Ising model on the fluorite lattice, with J₁, J₂ and h

The infinite fluorite lattice has sites (0,0,0) of type A and (1,1,−1), (1,1,1) of type B, repeated with periods (2,2,0), (2,0,2) and (0,2,2), with metric R² = x² + y² + z². Each site has a spin σ = ±1, and H = Σ J σᵢσⱼ − Σ h σᵢ, counting each pair once, with couplings labelled by symmetry class.

class | R² | example | pairs per site
1 | 3 | (0,0,0) to (1,1,1), A–B | 8/3
2 | 4 | (−1,1,1) to (1,1,1), B–B | 2

Bound the ground-state energy per site, E₀, for (J₁, J₂, h) = (−3, 1, 1), (1, 1, 7) and (3, 1, 1).

With spatial averages M = ⟨σ⟩ and C = ⟨σᵢσⱼ⟩, the energy per site is E = (8/3)J₁C₁ + 2J₂C₂ − (1/3)hM_A − (2/3)hM_B. An inequality that holds in every state of a small cluster can be averaged over all the cluster's symmetry images. That makes it a linear constraint on these moments in any configuration, periodic or not. Below, a, b, c, … are the values on a cluster's sites, in order, and brackets give the classes of their pairs. Each step adds a constraint that the last optimum violates, and minimizes E again. The steps were picked from a wider search, with the final certificate known.

For (−3, 1, 1), E = −(1/3)M_A − (2/3)M_B − 8C₁ + 2C₂. Term by term, E ≥ −11 at the moments (M_A, M_B, C₁, C₂) = (1, 1, 1, −1).
On the pair a (−1,1,1), b (1,1,1) [types BB; in class 2], L₁ = ⟨(1−a)(1−b)⟩ = 1 − 2M_B + C₂ ≥ 0. It was −2 at the last optimum; now linear programming gives E ≥ −31/3 at (1, 0, 1, −1).
On (0,0,0), (1,1,1) [types AB; in class 1], L₂ = ⟨(1−a)(1+b)⟩ = 1 − M_A + M_B − C₁ ≥ 0. It was −1; now E ≥ −10 at (0, 0, 1, −1).
On the triangle a (0,0,0), b (−1,1,1), c (1,1,1) [types ABB; ab, ac in class 1; bc in 2], ⟨(b+c−a)²⟩ = 3 − 4C₁ + 2C₂ ≥ 1, as the sum is odd, so L₃ = 1 − 2C₁ + C₂ ≥ 0. It was −2; now E ≥ −7 at (1, 1, 1, 1).
The certificate is E + 7 = (1/3)L₁ + (5/3)L₃ + (1/3)(1 − M_A) + (14/3)(1 − C₁), in which no term is negative. From above, a search of periodic cells suggests σ = +1 everywhere. Per cell 0 of 8 and 0 of 6 pairs are antiparallel, which matches the optimum, so E₀ = −7.
Relative to the ordering energy (a uniformly random configuration’s energy minus this one’s), 7, the gap went 57%, 48%, 43%, 0, and dropping one constraint reopens it to 43% (L₃). Dropping just L₁ costs nothing. For general couplings the multipliers are h/3 on L₁, (6J₂ − h)/3 on L₃, h/3 on (1 − M_A) and (2h − 8J₁ − 12J₂)/3 on (1 − C₁). Varying J₂ alone, the proof holds for 1/6 ≤ J₂ ≤ 13/6. Above 13/6 the structure is beaten by σ = −1 only where x + y + z ≡ 3 mod 4 (3-site cell), with moments (1, 0, 0, −1).

For (1, 1, 7), E = −(7/3)M_A − (14/3)M_B + (8/3)C₁ + 2C₂. With L₁ to L₃, E ≥ −23/3 at (1, 1, −1, 1).
On the sites of L₂, L₄ = ⟨(1−a)(1−b)⟩ = 1 − M_A − M_B + C₁ ≥ 0. It was −2; now E ≥ −14/3 at (0, 0, −1, −1).
On the sites of L₃, (a+b+c)² ≥ 1 gives L₅ = 1 + 2C₁ + C₂ ≥ 0. It was −2; now E ≥ −13/3 at (1, 0, 0, −1).
The certificate is E + 13/3 = (7/6)L₁ + (7/3)L₄ + (1/6)L₅ + (2/3)(1 + C₂). Take σ = −1 only where x + y + z ≡ 3 mod 4 (3-site cell). Per cell 4 of 8 and 6 of 6 pairs are antiparallel, which matches the optimum, so E₀ = −13/3.
Relative to the ordering energy, 13/3, the gap went 77%, 7.7%, 0, and dropping one constraint reopens it to 54% (L₁), 77% (L₄) or 7.7% (L₅). As C₁ = (1/2)L₅ − (1/2)(1 + C₂), any configuration within ε of E₀ has −(3/4)ε ≤ C₁ ≤ 3ε.

For (3, 1, 1), E = −(1/3)M_A − (2/3)M_B + 8C₁ + 2C₂. With L₁ to L₅, E ≥ −19/3 at (−1, 1, −1, 1).
The certificate is E + 19/3 = (1/6)L₁ + (1/3)L₄ + (11/6)L₅ + 4(1 + C₁). Take σ = −1 on type A and σ = +1 on type B. Per cell 8 of 8 and 0 of 6 pairs are antiparallel, which matches the optimum, so E₀ = −19/3.
Relative to the ordering energy, 19/3, dropping one constraint reopens the gap to 11% (L₄) or 58% (L₅). Dropping just L₁ costs nothing. For general couplings the multipliers are h/6 on L₁, h/3 on L₄, (12J₂ − h)/6 on L₅ and (8J₁ − 12J₂)/3 on (1 + C₁). Varying h alone, the proof holds for 0 ≤ h ≤ 12.

The searches whose results were kept took 0.6 s.